Exact dimer ground states of a spin-1 chain with one dimer per cell

Each cell n ∈ ℤ has spins aₙ and bₙ of length 1 (ħ = 1), in that order. With Tₙ = aₙ + bₙ,

H = D + λV, D = Σₙ 0.5 Tₙ², V = Σₙ [aₙ·Tₙ₊₁ + aₙ₊₁·Tₙ − aₙ₊₂·Tₙ].

Singlets on these dimers have energy 0. Bracket the range −λ₋ ≤ λ ≤ λ₊ in which no state is lower.

Bounds are rounded outwards (lower ones down, upper ones up). Percentages come from the printed bounds.

If C is a spin, or a sum of spins, outside a dimer of total spin T, and has length at most ℓ, then −r T²/2 ≤ C·T ≤ ℓ T²/2, with r = 1 for ℓ = ½ and ℓ + 1 otherwise, the triplet being the worst case. H ≥ 0 as long as each dimer's term in D pays for its terms in λV.

For λ > 0, the terms of V, grouped by dimer, obey (aₙ₋₁ + aₙ₊₁)·Tₙ − aₙ₊₂·Tₙ ≥ −(3 + 1) Tₙ²/2, so λ₊ ≥ 1/4. H is also the sum of the translates of

0.25 T₁² + 0.2 T₂² + 0.05 T₃² + λ[0.6 a₁·T₂ + 0.4 a₂·T₃ + 0.7 a₂·T₁ + 0.3 a₃·T₂ − a₃·T₁],

which on a₁…b₃ first turns negative at |λ| = 0.3349 for total spin 0, 0.3124 for 1, 0.3147 for 2 and 0.3348 for 3 (and no sooner for any other), so λ₊ ≥ 0.312.

Any state with ⟨λV⟩ < 0 wins once |λ| > ⟨D⟩/|⟨V⟩|. Trial states that gained little or nothing are left out. As a product state that repeats every two cells, point a₁, b₁ up and a₂, b₂ down. Per cell this has ⟨D⟩ = 3 and ⟨V⟩ = −6, so λ₊ ≤ 1/2. The best state of a finite run, with singlets elsewhere, gives λ₊ ≤ 0.4836 on a₁…b₃ (total spin 1) and 0.4250 on a₁…b₄ (1). Matrix-product states of bond dimension χ give λ₊ ≤ 1.1371/2.8810 ≤ 0.3947 (χ = 8), 0.6801/1.7790 ≤ 0.3823 (χ = 16) and 0.6449/1.7035 ≤ 0.3786 (χ = 32). Sharing each term among its copies in a cluster, equally or optimally, gives these lower bounds on λ₊:

best cluster tried of each length | equal shares | optimized | short of 0.3786 by | time
a₁…a₃ | 0.285 | 0.296 | 22% | 0.04 s
a₁…b₃ | 0.277 | 0.312 | 18% | 0.08 s
a₁…a₄ | 0.302 | 0.330 | 13% | 0.3 s
a₁…b₄ | 0.291 | 0.334 | 12% | 4 s

So 0.334 ≤ λ₊ ≤ 0.3786. The lower bound comes from the row a₁…b₄, and the upper from the state with χ = 32, by separate certificates that are not printed.

For λ < 0, the terms of −V, grouped by dimer, obey aₙ₊₂·Tₙ − (aₙ₋₁ + aₙ₊₁)·Tₙ ≥ −(2 + 2) Tₙ²/2, so λ₋ ≥ 1/4. H is also the sum of the translates of

0.35 T₁² + 0.08 T₂² + 0.07 T₃² + λ[0.52 a₁·T₂ + 0.48 a₂·T₃ + 0.76 a₂·T₁ + 0.24 a₃·T₂ − a₃·T₁],

which on a₁…b₃ first turns negative at |λ| = 0.3489 for total spin 1, 0.3682 for 2, 0.4075 for 3 and 0.4393 for 4 (and no sooner for any other), so λ₋ ≥ 0.348.

As a product state that repeats every cell, couple b₁ with a₃ to a singlet, so that ⟨b₁·a₃⟩ = −2. Per cell this has ⟨D⟩ = 2 and ⟨V⟩ = 2, so λ₋ ≤ 1. Finite runs give λ₋ ≤ 0.6451 on a₁…b₃ (total spin 1) and 0.5379 on a₁…b₄ (1). Matrix-product states give λ₋ ≤ 0.5195/1.0402 ≤ 0.4995 (χ = 8), 0.35968/0.76868 ≤ 0.468 (χ = 16) and 0.41760/0.91055 ≤ 0.4587 (χ = 32). The shares printed above for a₁…b₃ are rounded, so its optimized bound below is higher. Clusters give these lower bounds on λ₋:

best cluster tried of each length | equal shares | optimized | short of 0.4587 by | time
a₁…a₃ | 0.239 | 0.329 | 28% | 0.03 s
a₁…b₃ | 0.285 | 0.349 | 24% | 0.09 s
a₁…a₄ | 0.270 | 0.378 | 18% | 0.2 s
a₁…b₄ | 0.330 | 0.385 | 16% | 3 s

So 0.385 ≤ λ₋ ≤ 0.4587. The lower bound comes from the row a₁…b₄, and the upper from the state with χ = 32, by separate certificates that are not printed.